Closed-form bounds for benzo[c]chrysene in the Hubbard model

The molecule is C₂₂H₁₄, with the SMILES c1ccc2c(c1)ccc1c2ccc2ccc3ccccc3c21. Its 22 carbons, numbered in that order, have one π orbital each, and the 26 bonds are 1–2–3–4–5–6, 7–8–…–22, 1–6, 4–10, 5–7, 9–22, 13–22 and 16–21. The Hamiltonian is H = −t Σ hᵢⱼ + U Σ nᵢ↑nᵢ↓, where hᵢⱼ = Σσ (c†ᵢσ cⱼσ + h.c.) hops along a bond. Here t = 1 and U = 2, so energies are in units of t.

We bracket E₀, the lowest energy of this finite lattice model with 22 π electrons, from the bond graph and its spectrum. Working figures are rounded, while bounds come from interval arithmetic.

Bounds are rounded outwards (lower ones down, upper ones up), and working figures to the nearest. Gaps and percentages come from the printed bounds, and a percentage after “at least” is rounded down.

The graph is bipartite, with the 11 atoms 1, 3, 5, 8, 10, 12, 14, 16, 18, 20 and 22 on one sublattice and 11 on the other, so by Lieb's theorem the ground state has spin 0. Its adjacency matrix A has no zero eigenvalues, and the eigenvalues are ±x, where y = x² solves y¹¹ − 26y¹⁰ + 287y⁹ − … − 169 = 0. So x = 2.5422, 2.2815, 1.9296, 1.6372, 1.4765, 1.3432, 1.2259, 1, 0.8808, 0.6026 and 0.5498. Dropping the repulsion gives E₀ ≥ −2Σx ≥ −30.939.

At half filling the repulsion equals Σ(nᵢ − 1)². Give each atom all of its repulsion and half of each hop. Its d neighbours act as one orbital with hopping √d/2, so that star's lowest energy is 0.5 − √(0.25 + d). With 14 of degree 2 and eight of degree 3, E₀ ≥ −14×1.0000 − 8×1.3028 = −24.4224.

Langer and Mattis's bound splits H − 11 by spin, into two copies of Tσ + 0.5Σsᵢ(nᵢσ − ½), where Tσ is one spin's hopping and sᵢ = 2nᵢ,−σ − 1 = ±1 is conserved. With s the diagonal matrix of those signs, each is at least −½tr√(A² + 0.25 − 0.5(As + sA)). Changing sign on one sublattice reverses only the last term, so by concavity it can be dropped:
E₀ ≥ 11 − tr√(A² + 0.25) ≈ 11 − 2(2.5909 + 2.3356 + 1.9933 + 1.7118 + 1.5589 + 1.4332 + 1.3239 + 1.1180 + 1.0128 + 0.7830 + 0.7432) = −22.2092, and the certified bound is E₀ ≥ −22.210.

Counting closed walks avoids the eigenvalues. From tr A² = 52, Jensen's inequality gives E₀ ≥ 11 − 22√(26/11 + 0.25) ≥ −24.567. The graph has 26 bonds, 38 two-bond paths, 57 three-bond paths, eight three-armed stars and five 6-cycles, so tr A⁴ = 2×26 + 4×38 = 204 and tr A⁶ = 2×26 + 12×38 + 6×57 + 12×8 + 12×5 = 1006. The Gauss rule with these moments of y = x² has nodes at the roots of 446y² − 2881y + 2674, 1.1236 and 5.3361, with weights 15.5237 and 6.4763. It can only overestimate √(y + 0.25), whose fourth derivative is negative, so E₀ ≥ −22.501, which recovers 88% of the 2.357 that Jensen lost.

From above, the free determinant has double occupancy 1/4 on each atom, so E₀ ≤ 11 − 2Σx ≤ −19.938.

The free determinant Φ can also be mixed with Σ(nᵢ↑ − ½)(nᵢ↓ − ½)Φ. Φ's bond orders pᵢⱼ = (sign A)ᵢⱼ run from 0.472 on 4–10 to 0.766 on 14–15. Before rounding, they have Σp⁴ = 3.810 over all pairs and Σp³ = 5.852 over bonds. By Wick's theorem the new state has norm² v = (22 + 2×3.810)/16 = 1.851, and lies (30.939 + 2×5.852)/(4v) = 5.759 above Φ. This two-state mixture has about −19.939 + 2.8795 − √(2.8795² + 4v), and gives E₀ ≤ −21.021.

With the two-state mixture, −22.210 ≤ E₀ ≤ −21.021, a gap of 5.7% of that state's binding energy from separate atoms. A matrix-product state of bond dimension 200 reaches −21.334, so at least 26% of that gap is on the upper side. The ground state is also a trial state at any other U′, with energy E₀ + (U′ − 2)D, where D = Σ⟨nᵢ↑nᵢ↓⟩. Langer and Mattis's bound is −28.342 at U′ = 0.5 and −17.948 at U′ = 3.5, so (−17.948 + 21.334)/1.5 ≤ D ≤ (−21.334 + 28.342)/1.5. The mean double occupancy D/22 therefore lies between 0.102 and 0.213.